He⁺ in a spherical cavity with a screening cloud and a Robin wall: local-energy bounds

In atomic units, H = −½∇² − 2/r + 12 − 64r² acts in the 3D continuum region r < 0.25, with ∂ψ/∂r = −½ψ at r = 0.25. The terms after the first two are the potential of a uniform cloud of charge −2 that fills the ball. Bound E, the lowest level with ℓ = 0, from both sides. Levels are counted within that sector.

Bounds are rounded outwards (lower ones down, upper ones up). Gaps come from the printed numbers.

Put r = 0.25x and write the radial function as f(x). On 0 < x < 1,
  Hf = [−8x f″ − 16f′ − (8 − 12x + 4x³)f]/x.
The boundary condition is f′(1) = −(1/8)f(1). If f > 0 inside, E lies between the extremes of the local energy e = Hf/f (Barta). For e to stay finite, f needs f′(0) = −½f(0) (the cusp).

For f = a₀ + a₁x + a₂x² that means a₀ + 2a₁ = 0 and a₀ + 9a₁ + 17a₂ = 0, so f = 34 − 17x + 7x². Then e = (208 − 260x − 52x² + 68x³ − 28x⁴)/(34 − 17x + 7x²), which is least at x = 1 and greatest at x = 0, so −8/3 ≤ E ≤ 104/17.

Degree 3 allows:
  f = 86 − 43x + 28x² − 7x³,
  f′ = −43 + 56x − 21x²,
  f″ = 56 − 42x,
  x·Hf = 32x − 68x² + 48x³ + 88x⁴ − 112x⁵ + 28x⁶,
  e = (32 − 68x + 48x² + 88x³ − 112x⁴ + 28x⁵)/(86 − 43x + 28x² − 7x³).
Expand both polynomials in x^j(1 − x)^(5 − j):
j | numerator | denominator | ratio
0 | 32 | 86 | 0.372
1 | 92 | 387 | 0.238
2 | 96 | 716 | 0.134
3 | 144 | 679 | 0.212
4 | 96 | 328 | 0.293
5 | 16 | 64 | 0.250
The denominators are positive, so f has no other zero and e is a weighted mean of the ratios. Rows 2 and 0, rounded outwards, prove 0.134 ≤ E ≤ 0.373. Subdivision sharpens that to 0.209 ≤ E ≤ 0.373, with e least near x = 0.47.

Degree 7 does better:
  f = 35028 − 17514x + 11499x² − 3104x³ + 128x⁴ + 127x⁵ − 123x⁶ + 23x⁷,
  f′ = −17514 + 22998x − 9312x² + 512x³ + 635x⁴ − 738x⁵ + 161x⁶,
  f″ = 22998 − 18624x + 1536x² + 2540x³ − 3690x⁴ + 966x⁵,
  x·Hf = 8496x − 4176x² + 2228x³ + 1304x⁴ − 4148x⁵ + 4620x⁶ − 2172x⁷ − 232x⁸ + 492x⁹ − 92x¹⁰,
  e = (8496 − 4176x + 2228x² + 1304x³ − 4148x⁴ + 4620x⁵ − 2172x⁶ − 232x⁷ + 492x⁸ − 92x⁹)/(35028 − 17514x + 11499x² − 3104x³ + 128x⁴ + 127x⁵ − 123x⁶ + 23x⁷).
Expand both polynomials in x^j(1 − x)^(9 − j):
j | numerator | denominator | ratio
0 | 8496 | 35028 | 0.242549
1 | 72288 | 297738 | 0.242791
2 | 274676 | 1132395 | 0.242562
3 | 613636 | 2529349 | 0.242606
4 | 887104 | 3655727 | 0.242661
5 | 859596 | 3544220 | 0.242535
6 | 558696 | 2303618 | 0.242530
7 | 234768 | 967231 | 0.242722
8 | 57728 | 237834 | 0.242724
9 | 6320 | 26064 | 0.242480
Rows 9 and 1 prove 0.242480 ≤ E ≤ 0.242791. Subdivision sharpens that to 0.242480 ≤ E ≤ 0.242652, with e least at x = 1.

The next level in the sector is Δ ≈ 151 higher. Polynomials fitted to flatten e about a numerical solution's energy, checked exactly, give:
degree | lower | upper | gap/Δ | seconds
4 | 0.207 | 0.266 | 3.9e-4 | 0.006
6 | 0.2419 | 0.2434 | 9.9e-6 | 0.01
8 | 0.2426034 | 0.2426108 | 4.9e-8 | 0.01

At E ≈ 0.2426 the eigenfunction's series begins 1 − 0.5x + 0.328x² − 0.0886x³ + 0.00355x⁴ + 0.00387x⁵, and f/35028 begins 1 − 0.5x + 0.328x² − 0.0886x³ + 0.00365x⁴ + 0.00363x⁵. The printed f of degree 7 has ⟨r⟩ ≈ 0.1830, against 0.1830 for the eigenfunction (both uncertified). Its bounds are 1.1e-6 Δ apart, while its mean energy agrees with E to 1e-8 Δ.

Local-energy bounds on the lowest level at four values of ℓ:
ℓ | lower | upper
0 | 0.24 | 0.25
1 | 37.06 | 37.07
2 | 92.81 | 92.82
3 | 167.23 | 167.24
So E lies below every level of ℓ = 1, 2 and 3.